Local energies for two electrons on a graph of seven sites and eight bonds

The bonds ⟨ij⟩ are 1–2, 1–3, 2–4, 3–5, 4–5, 4–6, 4–7, 6–7. An up and a down electron hop with amplitude −t, and have energy U on the same site and V on bonded sites. Enclose the lowest eigenvalue E₀ for
  (a) t = 3 on 6–7 and 1 elsewhere; U = −8; V = 0
  (b) t = 1 on 1–2, 1–3, 3–5, 6–7 and 2 elsewhere; U = 3; V = 0

Bounds are rounded outwards (lower ones down, upper ones up). Percentages come from the rounded numbers as printed.

(a) Let ψ depend on the particles' sites, in the order named. No off-diagonal element is positive, so by Perron–Frobenius some ground state is nonnegative and has every symmetry. Up to the site permutations (6 7) and (1 3)(2 5), and exchanging the electrons, the amplitudes (with their weights) are ψ₁ on [1,1] (2), ψ₂ on [1,2] (4), ψ₃ on [1,3] (2), ψ₄ on [1,4] (4), ψ₅ on [1,5] (4), ψ₆ on [1,6] (8), ψ₇ on [2,2] (2), ψ₈ on [2,4] (4), ψ₉ on [2,5] (2), ψ₁₀ on [2,6] (8), ψ₁₁ on [4,4] (1), ψ₁₂ on [4,6] (4), ψ₁₃ on [6,6] (2), ψ₁₄ on [6,7] (2). The weight w counts the configurations that share an amplitude. H is symmetric for the squared norm Σ wψ², and ⟨H⟩ = Σ wψ(Hψ)/Σ wψ². On the amplitudes, H acts as
  (Hψ)₁ = −8ψ₁ − 2ψ₂ − 2ψ₃
  (Hψ)₂ = −ψ₁ − ψ₄ − ψ₅ − ψ₇
  (Hψ)₃ = −2ψ₁ − 2ψ₅
  (Hψ)₄ = −ψ₂ − ψ₄ − ψ₅ − 2ψ₆ − ψ₈
  (Hψ)₅ = −ψ₂ − ψ₃ − ψ₄ − ψ₉
  (Hψ)₆ = −ψ₄ − 4ψ₆ − ψ₁₀
  (Hψ)₇ = −2ψ₂ − 8ψ₇ − 2ψ₈
  (Hψ)₈ = −ψ₄ − ψ₇ − ψ₉ − 2ψ₁₀ − ψ₁₁
  (Hψ)₉ = −2ψ₅ − 2ψ₈
  (Hψ)₁₀ = −ψ₆ − ψ₈ − 3ψ₁₀ − ψ₁₂
  (Hψ)₁₁ = −4ψ₈ − 8ψ₁₁ − 4ψ₁₂
  (Hψ)₁₂ = −2ψ₁₀ − ψ₁₁ − 3ψ₁₂ − ψ₁₃ − ψ₁₄
  (Hψ)₁₃ = −2ψ₁₂ − 8ψ₁₃ − 6ψ₁₄
  (Hψ)₁₄ = −2ψ₁₂ − 6ψ₁₃
The row sums are −12, −4, −4, −6, −4, −6, −12, −6, −4, −6, −16, −8, −16, −8, so E₀ ≥ −16 (Gershgorin).

For any positive ψ, the lowest level is a weighted average of the entry-by-entry ratios Hψ/ψ, as the overlap of ψ with that nonnegative ground state shows. So the least ratio is a lower bound (Barta), while ⟨H⟩ is an upper bound. ψ = (1, 1, 1, 1, 1, 1, 1, 1, 1, 1, 3, 2, 5, 3) gives Hψ = (−12, −4, −4, −6, −4, −6, −12, −8, −4, −7, −36, −19, −62, −34), with ratios of about −12, −4, −4, −6, −4, −6, −12, −8, −4, −7, −12, −9.5, −12.4, −11.33. The least gives E₀ ≥ −62/5 = −12.4, and ⟨H⟩ = (−24 − 16 − 8 − 24 − 16 − 48 − 24 − 32 − 8 − 56 − 108 − 152 − 620 − 204)/(2 + 4 + 2 + 4 + 4 + 8 + 2 + 4 + 2 + 8 + 9 + 16 + 50 + 18) = −1340/133 ≤ −10.0751.

ψ = (2, 1, 1, 1, 1, 1, 2, 2, 1, 1, 8, 5, 20, 11) gives Hψ = (−20, −6, −6, −7, −4, −6, −22, −14, −6, −11, −92, −56, −236, −130), with ratios of about −10, −6, −6, −7, −4, −6, −11, −7, −6, −11, −11.5, −11.2, −11.8, −11.82. The least gives E₀ ≥ −130/11 ≥ −11.8182, and ⟨H⟩ = (−80 − 24 − 12 − 28 − 16 − 48 − 88 − 112 − 12 − 88 − 736 − 1120 − 9440 − 2860)/(8 + 4 + 2 + 4 + 4 + 8 + 8 + 16 + 2 + 8 + 64 + 100 + 800 + 242) = −7332/635 ≤ −11.5464.

Hence −11.8182 ≤ E₀ ≤ −11.5464, a gap of 7.7% of the trial energy's depth below the best unsymmetrized configuration (at −8). Numerically (uncertified) E₀ ≈ −11.7194, so the upper bound has 64% of the slack.

(b) Now
  (Hψ)₁ = 3ψ₁ − 2ψ₂ − 2ψ₃
  (Hψ)₂ = −ψ₁ − 2ψ₄ − ψ₅ − ψ₇
  (Hψ)₃ = −2ψ₁ − 2ψ₅
  (Hψ)₄ = −2ψ₂ − ψ₄ − 2ψ₅ − 4ψ₆ − ψ₈
  (Hψ)₅ = −ψ₂ − ψ₃ − 2ψ₄ − ψ₉
  (Hψ)₆ = −2ψ₄ − 2ψ₆ − ψ₁₀
  (Hψ)₇ = −2ψ₂ + 3ψ₇ − 4ψ₈
  (Hψ)₈ = −ψ₄ − 2ψ₇ − 2ψ₉ − 4ψ₁₀ − 2ψ₁₁
  (Hψ)₉ = −2ψ₅ − 4ψ₈
  (Hψ)₁₀ = −ψ₆ − 2ψ₈ − ψ₁₀ − 2ψ₁₂
  (Hψ)₁₁ = −8ψ₈ + 3ψ₁₁ − 8ψ₁₂
  (Hψ)₁₂ = −4ψ₁₀ − 2ψ₁₁ − ψ₁₂ − 2ψ₁₃ − 2ψ₁₄
  (Hψ)₁₃ = −4ψ₁₂ + 3ψ₁₃ − 2ψ₁₄
  (Hψ)₁₄ = −4ψ₁₂ − 2ψ₁₃
The row sums are −1, −5, −4, −10, −5, −5, −3, −11, −6, −6, −13, −11, −3, −6, so E₀ ≥ −13.

ψ = (1, 1, 1, 2, 1, 1, 2, 3, 2, 2, 4, 3, 2, 2) gives Hψ = (−1, −8, −4, −13, −8, −8, −8, −26, −14, −15, −36, −27, −10, −16), with ratios of about −1, −8, −4, −6.5, −8, −8, −4, −8.67, −7, −7.5, −9, −9, −5, −8. The least gives E₀ ≥ −9, and ⟨H⟩ = (−2 − 32 − 8 − 104 − 32 − 64 − 32 − 312 − 56 − 240 − 144 − 324 − 40 − 64)/(2 + 4 + 2 + 16 + 4 + 8 + 8 + 36 + 8 + 32 + 16 + 36 + 8 + 8) = −727/94 ≤ −7.7340.

ψ = (1, 3, 1, 5, 3, 3, 5, 12, 7, 8, 19, 14, 7, 9) gives Hψ = (−5, −19, −8, −41, −21, −24, −39, −99, −54, −63, −151, −116, −53, −70), with ratios of about −5, −6.33, −8, −8.2, −7, −8, −7.8, −8.25, −7.71, −7.875, −7.95, −8.29, −7.57, −7.78. The least gives E₀ ≥ −58/7 ≥ −8.2858, and ⟨H⟩ = (−10 − 228 − 16 − 820 − 252 − 576 − 390 − 4752 − 756 − 4032 − 2869 − 6496 − 742 − 1260)/(2 + 36 + 2 + 100 + 36 + 72 + 50 + 576 + 98 + 512 + 361 + 784 + 98 + 162) = −7733/963 ≤ −8.0301.

Hence −8.2858 ≤ E₀ ≤ −8.0301, a gap of 3.2% of the trial energy's depth below the best unsymmetrized configuration (at 0). Numerically E₀ ≈ −8.0443, so the lower bound has 94% of the slack.